Two unequal rooms joined by three doors

The hard box 0 < x < 15, 0 < y < 12 has a thin hard wall at x = 8, open for 0 < y < 2, 4 < y < 8 and 9 < y < 12. Bound the lowest levels of the continuum −∇².

Bounds, including those on the lowest level's shift, are rounded outwards (lower ones down, upper ones up). Gaps, percentages and the shift come from the printed numbers.

Without the wall, the first levels are 41π²/3600 = 0.1124 and 89π²/3600 = 0.2440. With the doors shut, the first is 13π²/576 = 0.222751. At energy E, the mode sin qy with q = mπ/12 has κ = √(q² − E), and with unit value at the wall and zero at both ends, its slope drops there by D = κ(coth 8κ + coth 7κ).

Weinstein's method lowers the levels by relaxing ψ = 0 on the wall to the single condition ∫gψ dy = 0. Take g = 3 on (2, 2.25), 3 on (2.25, 3.75), 12 on (3.75, 4), 12 on (8, 8.25), 4 on (8.25, 8.75) and 8 on (8.75, 9), so that G = ∫g sin qy dy = [3 cos(2q) + 9 cos(15q/4) − 12 cos(4q) + 12 cos(8q) − 8 cos(33q/4) + 4 cos(35q/4) − 8 cos(9q)]/q. At E = 0.184:

m | κ | D | G | G²/D ≤
1 | 0.3398i | −1.110 | 11.697 | −123.2
2 | 0.30026 | 0.6146 | 1.137 | 2.2
3 | 0.6579 | 1.316 | 6.361 | 30.8
4 | 0.9553 | 1.911 | 1.842 | 1.8
5 | 1.2367 | 2.473 | −11.588 | 54.3
6 | 1.511 | 3.022 | −0.347 | 0.1
7 | 1.7817 | 3.563 | 0.767 | 0.2
8 | 2.050 | 4.100 | −2.882 | 2.1
9 | 2.317 | 4.634 | 6.256 | 8.5
10 | 2.5826 | 5.165 | −0.710 | 0.1

The later terms add at most 21.5, for a total of at most −1.6. A negative total means that the constraint removes the one level below E, so λ₁ ≥ 0.184. From above, let ψ solve −∇²ψ = Eψ in each room. Across the doors it is piecewise linear, with 0 at the ends and 1 at 1, 1 at 1.5, 4 at 4.5, 6 at 6, 4 at 7.5, 2 at 9.5 and 2 at 10.5. Its transform is F = [sin(q) + 2 sin(3q/2) − 2 sin(2q) − 8 sin(4q) + 20/3 sin(9q/2) + 8/3 sin(6q) + 20/3 sin(15q/2) − 8 sin(8q) − 4 sin(9q) + 4 sin(19q/2) + 4/3 sin(21q/2)]/q². At E = 0.19:

m | κ | D | F | F²D ≤
1 | 0.348513i | −1.3566 | 18.5253 | −465.5
2 | 0.2901 | 0.5960 | −2.277 | 3.1
3 | 0.6533 | 1.307 | −8.293 | 89.9
4 | 0.9522 | 1.904 | −2.006 | 7.7
5 | 1.2343 | 2.469 | 9.789 | 236.6
6 | 1.509 | 3.018 | 0.122 | 0.1
7 | 1.780 | 3.560 | −0.625 | 1.4
8 | 2.0485 | 4.097 | 1.382 | 7.9
9 | 2.3155 | 4.631 | −2.266 | 23.8
10 | 2.5815 | 5.163 | 0.689 | 2.5

The later terms add at most 78.9, for a total of at most −13.6. This has the sign of ∫|∇ψ|² − Eψ², so λ₁ ≤ 0.19. With several functions of each kind the sums become matrices, whose negative eigenvalues count the levels. The first row below starts afresh, with a constant g on each piece of wall and a single hat function in each door, and later rows subdivide these, most finely near the wall's tips.

functions g, ψ | λ₁ | λ₂ | λ₃ | λ₄ | λ₁'s gap/shift | time
2, 3 | 0.180 to 0.198 | 0.2492 to 0.2532 | 0.412 to 0.423 | 0.4619 to 0.4685 | 49% | 0.2 s
10, 11 | 0.1847 to 0.1878 | 0.2500 to 0.2507 | 0.4134 to 0.4155 | 0.4625 to 0.4637 | 8.4% | 0.3 s
18, 24 | 0.18566 to 0.18640 | 0.2502 to 0.2504 | 0.4140 to 0.4145 | 0.4628 to 0.4631 | 2.0% | 0.4 s
38, 49 | 0.185966 to 0.186041 | 0.2503 to 0.2504 | 0.4142 to 0.4143 | 0.4629 to 0.4630 | 0.20% | 0.8 s

The shift of λ₁ from the shut room is 0.03671 to 0.03679, and the table divides by the first. That is 33% of what removing the wall would give, with 75% of it open.